Consistent marginals for the spin-½ XY chain with a field along x

Each site n ∈ ℤ has a spin Sₙ of length ½ (ħ = 1), and

H = Σₙ [−SˣₙSˣₙ₊₁ − 0.5 (SʸₙSʸₙ₊₁ + Sˣₙ)].

Bound the ground-state energy per site, e, by requiring a cluster's density matrix to look translation invariant.

Gaps and percentages come from the printed, rounded numbers.

On S₁S₂S₃, sharing each term equally among its copies gives

K = −(1/2) (Sˣ₁Sˣ₂ + Sˣ₂Sˣ₃) − (1/4) (Sʸ₁Sʸ₂ + Sʸ₂Sʸ₃) − (1/6) (Sˣ₁ + Sˣ₂ + Sˣ₃),

whose translates add up to H. The lowest of the 8 levels of K is −0.51330001. The lowest is a root of 2304λ³ + 192λ² − 452λ + 29. So e ≥ −0.51331 (bounds are verified and rounded outwards). Averaged over translations, the true state has the same reduced density matrix (marginal) on S₁S₂ and S₂S₃, and minimizing ⟨K⟩ under that condition raises the bound to −0.50880. To see what matters, each row below requires one more operator to have the same mean on all its copies in the cluster. Each was picked for its gain and simplicity, from up to 13 tried at that step.

operator | copies' means in the previous optimal density matrix | e ≥ | part of the full gain so far
Sˣₙ | 0.489, 0.478, 0.489 | −0.50880 | 100%

The multipliers of these conditions add terms that cancel between translates. Rounded, they give the certificate

K′ = −0.5 Sˣ₁Sˣ₂ − 0.5 Sˣ₂Sˣ₃ − 0.25 Sʸ₁Sʸ₂ − 0.25 Sʸ₂Sʸ₃ + 0.2 Sˣ₁ − 0.9 Sˣ₂ + 0.2 Sˣ₃.

The lowest of the 8 levels of K′ is −0.50881. So e ≥ −0.50881. The last row's −0.50880 uses the multipliers before rounding, in a separate certificate.

On S₁…S₄, equal shares give −0.51130, and equal marginals on S₁S₂S₃ and S₂S₃S₄ give −0.50798.

operator | copies' means in the previous optimal density matrix | e ≥ | part of the full gain so far
Sˣₙ | 0.490, 0.485, 0.485, 0.490 | −0.50993 | 41%
SˣₙSˣₙ₊₁ | 0.249, 0.240, 0.249 | −0.50798 | 100%

Rounded, the multipliers of these conditions give

K″ = −0.09 Sˣ₁Sˣ₂ − 0.82 Sˣ₂Sˣ₃ − 0.09 Sˣ₃Sˣ₄ − 0.17 Sʸ₁Sʸ₂ − 0.16 Sʸ₂Sʸ₃ − 0.17 Sʸ₃Sʸ₄ + 0.04 Sˣ₁ − 0.29 Sˣ₂ − 0.29 Sˣ₃ + 0.04 Sˣ₄.

The lowest of the 16 levels of K″ is −0.50800. So e ≥ −0.50800. The last row's −0.50798 uses the multipliers before rounding, in a separate certificate.

Matrix-product states of bond dimension χ give e ≤ −0.507817 (χ = 2) and −0.507822 (χ = 4 to 32). The best product state found has −0.500000, so the correlation energy is about 0.007822. The table's three lower bounds impose no condition, equal means for the terms of H, and equal marginals. The gap from the third to −0.507822 is given relative to the correlation energy.

cluster | states | no condition | terms of H | marginals | gap | time
S₁S₂ | 4 | −0.530 | −0.530 | −0.530 | 284% | 0.3 s
S₁S₂S₃ | 8 | −0.51331 | −0.50880 | −0.50880 | 13% | 0.01 s
S₁…S₄ | 16 | −0.51130 | −0.50798 | −0.50798 | 2.0% | 0.02 s
S₁…S₅ | 32 | −0.5104 | −0.507848 | −0.507843 | 0.27% | 0.03 s
S₁…S₆ | 64 | −0.5098 | −0.507831 | −0.507827 | 0.064% | 0.1 s
S₁…S₇ | 128 | −0.5095 | −0.507827 | −0.507824 | 0.026% | 2 s

Hence −0.507824 ≤ e ≤ −0.507822. The lower bound comes from the marginals on S₁…S₇, by a separate certificate that is not printed.

uncertified mean | optimum on 3 spins | on 7 | trial state
SˣₙSˣₙ₊₁ | 0.245 | 0.246 | 0.246
SʸₙSʸₙ₊₁ | 0.037 | 0.031 | 0.031
Sˣₙ | 0.490 | 0.492 | 0.492

The optimum has entropy under 0.01 bits on S₁S₂S₃ but 0.08 on S₁S₂, a drop that no translation-invariant state can have. On S₁…S₇ the drop is 0.066 bits.

With coefficient g on O = Sˣₙ, equal marginals within S₁…S₆ and freshly optimized trial states with χ ≤ 16 give:

g | e ≥ | e ≤ | product state | gap | ⟨O⟩ at the optimum | in the trial state
−0.25 | −0.385461 | −0.385446 | −0.375000 | 0.14% | 0.486 | 0.486
−0.5 | −0.507827 | −0.507822 | −0.500000 | 0.064% | 0.492 | 0.492
−0.75 | −0.631257 | −0.631255 | −0.625000 | 0.032% | 0.495 | 0.495
−1 | −0.755213 | −0.755211 | −0.750000 | 0.038% | 0.497 | 0.497
−1.5 | −1.003909 | −1.003908 | −1.000000 | 0.026% | 0.498 | 0.498